22 strictly correlated electrons in a Gaussian dot

In the continuous plane, 22 electrons have a density ρ ∝ exp(−r²). Pairs at distance d repel with w = 1/d. V is the least mean repulsion of any plan, a joint distribution of the 22 positions with density ρ.

Bounds on V and on integrals are rounded outwards (lower ones down, upper ones up), and percentages come from the printed numbers unless stated otherwise. The tangent's constant term is rounded down.

For a closed-form bound, project each position stereographically to a unit vector X in three dimensions, with r = 0.68 on the equator. Then 1/d = cc′/|X − X′| for c² = 1.36/(0.4624 + r²). By its tangent in |X − X′|² near 1.45², 1/|X − X′| is at least 0.7064 + 0.328 X·X′. The pair sums are squares of Σc and ΣcX less self-terms, and a mean square is at least the squared mean. With ∫ρc ≥ 24.27, ∫ρc² ≤ 28.90 and |∫ρcX| ≥ 0.60, this gives V ≥ ½[0.7064(24.27² − 28.90) + 0.328(0.60² − 28.90)] ≥ 193.

Upper bounds. The mean number N(r) within r is 1, 2, … at r = 0.216, 0.309, 0.383, 0.448, 0.508, 0.564, 0.619, 0.672, 0.725, 0.779, 0.833, 0.888, 0.945, 1.01, 1.07, 1.14, 1.22, 1.31, 1.41, 1.55, 1.76. Cut ρ into 2200 thin annuli of equal weight, deal them into 100 equally likely configurations, optimize each one's angles and rotate it at random. Placing electrons at N(r) = t, 1 + t, 2 + t, … for 0 < t < 1 gives V ≤ 228.338, the zigzag t, 2 − t, 2 + t, 4 − t, 4 + t, … gives 228.089, and annealing the deal gives 227.918 (12 s).

Lower bounds. Suppose w ≥ g = u(r) + u(r′) + Σ_{l≤L} K_l(r, r′) cos lθ at all radii and mutual angles θ, where each kernel K_l is positive semidefinite. Summed over all pairs and self-pairs, its term is a sum of squared multipole moments, which average at least those of ρ (zero for l > 0). So V ≥ 21∫ρu + ½∬ρρK₀ − ½Σ∫ρK_l(r, r). A semidefinite program finds g in 22 radial splines, and interval arithmetic checks it everywhere, lowering it slightly where needed. Gaps to the best plan are relative to its repulsion:
L | unknowns | V ≥ | gap | time | g at r = r′ = 0.83
0 | 253 | 152.183 | 33% | 4 s | 0.602
1 | 506 | 196.182 | 14% | 9 s | 0.850 + 0.372 cos θ
2 | 759 | 213.512 | 6.3% | 12 s | 0.997 + 0.587 cos θ + 0.193 cos 2θ
3 | 1012 | 221.346 | 2.9% | 12 s | 1.097 + 0.742 cos θ + 0.321 cos 2θ + 0.113 cos 3θ
4 | 1265 | 224.989 | 1.3% | 16 s | 1.168 + 0.853 cos θ + 0.409 cos 2θ + 0.187 cos 3θ + 0.065 cos 4θ
6 | 1771 | 227.407 | 0.22% | 25 s | 1.255 + 0.999 cos θ + 0.531 cos 2θ + 0.287 cos 3θ + 0.146 cos 4θ + 0.064 cos 5θ + 0.021 cos 6θ
8 | 2277 | 227.729 | 0.083% | 35 s | 1.288 + 1.056 cos θ + 0.580 cos 2θ + 0.328 cos 3θ + 0.181 cos 4θ + 0.092 cos 5θ + 0.042 cos 6θ + 0.016 cos 7θ + 0.004 cos 8θ
12 | 3289 | 227.736 | 0.080% | 75 s | 1.288 + 1.054 cos θ + 0.579 cos 2θ + 0.328 cos 3θ + 0.180 cos 4θ + 0.092 cos 5θ + 0.042 cos 6θ + 0.016 cos 7θ + 0.004 cos 8θ + 0.001 cos 9θ
Terms of g under 0.0005 in size are left out.

So 227.736 ≤ V ≤ 227.918. What follows is uncertified. In the best plan, multipole fluctuations account for 3% of the unrounded gap (l = 0), 5% (l = 1), 6% (l = 2), 3% (l = 3), 4% (l = 4), 3% (l = 5), 2% (l = 6) and 2% (l = 7). The rest is any other l, w − g on the plan's pairs, and discretization.

The bound's derivative approximates the Kantorovich potential v = δV/δρ; a trap −v would balance the repulsion. The last three columns are averages over the best plan, for an electron at r and for the count within r:
r | N(r) | ρ | v − v(2.2) | r² × outward force | distance to nearest neighbour | count's variance
0.096 | 0.20 | 6.9 | 21.2 | 0.02 | 0.40 | 0.2
0.17 | 0.63 | 6.8 | 20.9 | 0.14 | 0.40 | 0.2
0.38 | 2.96 | 6.1 | 19.2 | 1.51 | 0.41 | 0.2
0.52 | 5.21 | 5.3 | 17.5 | 3.56 | 0.41 | 0.4
0.65 | 7.58 | 4.6 | 15.7 | 6.14 | 0.44 | 0.3
0.77 | 9.84 | 3.9 | 13.9 | 8.94 | 0.46 | 1.0
0.9 | 12.21 | 3.1 | 12.0 | 12.04 | 0.50 | 0.9
1 | 13.91 | 2.6 | 10.5 | 14.39 | 0.54 | 0.2
1.2 | 16.79 | 1.7 | 7.83 | 18.02 | 0.60 | 0.6
1.4 | 18.90 | 0.99 | 5.56 | 20.18 | 0.74 | 0.8
1.9 | 21.40 | 0.19 | 1.58 | 21.87 | 1.0 | 0.2
2.2 | 21.83 | 0.055 | 0 | 21.90 | 1.2 | 0.1

How closely the rounded series for g follow w at r = r′ = 0.83 (rounded and not yet lowered, they can slightly exceed it):
θ | w | L = 1 | L = 2 | L = 4 | L = 12
15° | 4.615 | 1.209 | 1.731 | 2.511 | 3.146
30° | 2.328 | 1.172 | 1.602 | 2.079 | 2.263
45° | 1.574 | 1.113 | 1.412 | 1.574 | 1.572
60° | 1.205 | 1.036 | 1.194 | 1.171 | 1.201
75° | 0.990 | 0.946 | 0.982 | 0.935 | 0.990
90° | 0.852 | 0.850 | 0.804 | 0.824 | 0.851
105° | 0.759 | 0.754 | 0.678 | 0.758 | 0.760
120° | 0.696 | 0.664 | 0.607 | 0.692 | 0.697
150° | 0.624 | 0.528 | 0.585 | 0.601 | 0.624
180° | 0.602 | 0.478 | 0.603 | 0.602 | 0.602

Each program's dual is a relaxed pair distribution. In any plan 22 + 2⟨Σ_{i<j} cos lθ⟩ is a mean square, but these distributions need to keep it nonnegative only for l ≤ L:
l | L = 1 | L = 2 | L = 4 | L = 12 | plan
1 | 0.1 | 0.2 | 0.2 | 0.3 | 0.4
2 | −431 | 0.5 | 0.4 | 0.6 | 1.1
3 | 84 | −415 | 4 | 0.6 | 1.1
4 | 456 | 99 | 2.1 | 7 | 8
5 | −77 | 58 | −335 | 2.8 | 2.4
6 | −381 | 415 | 129 | 4 | 6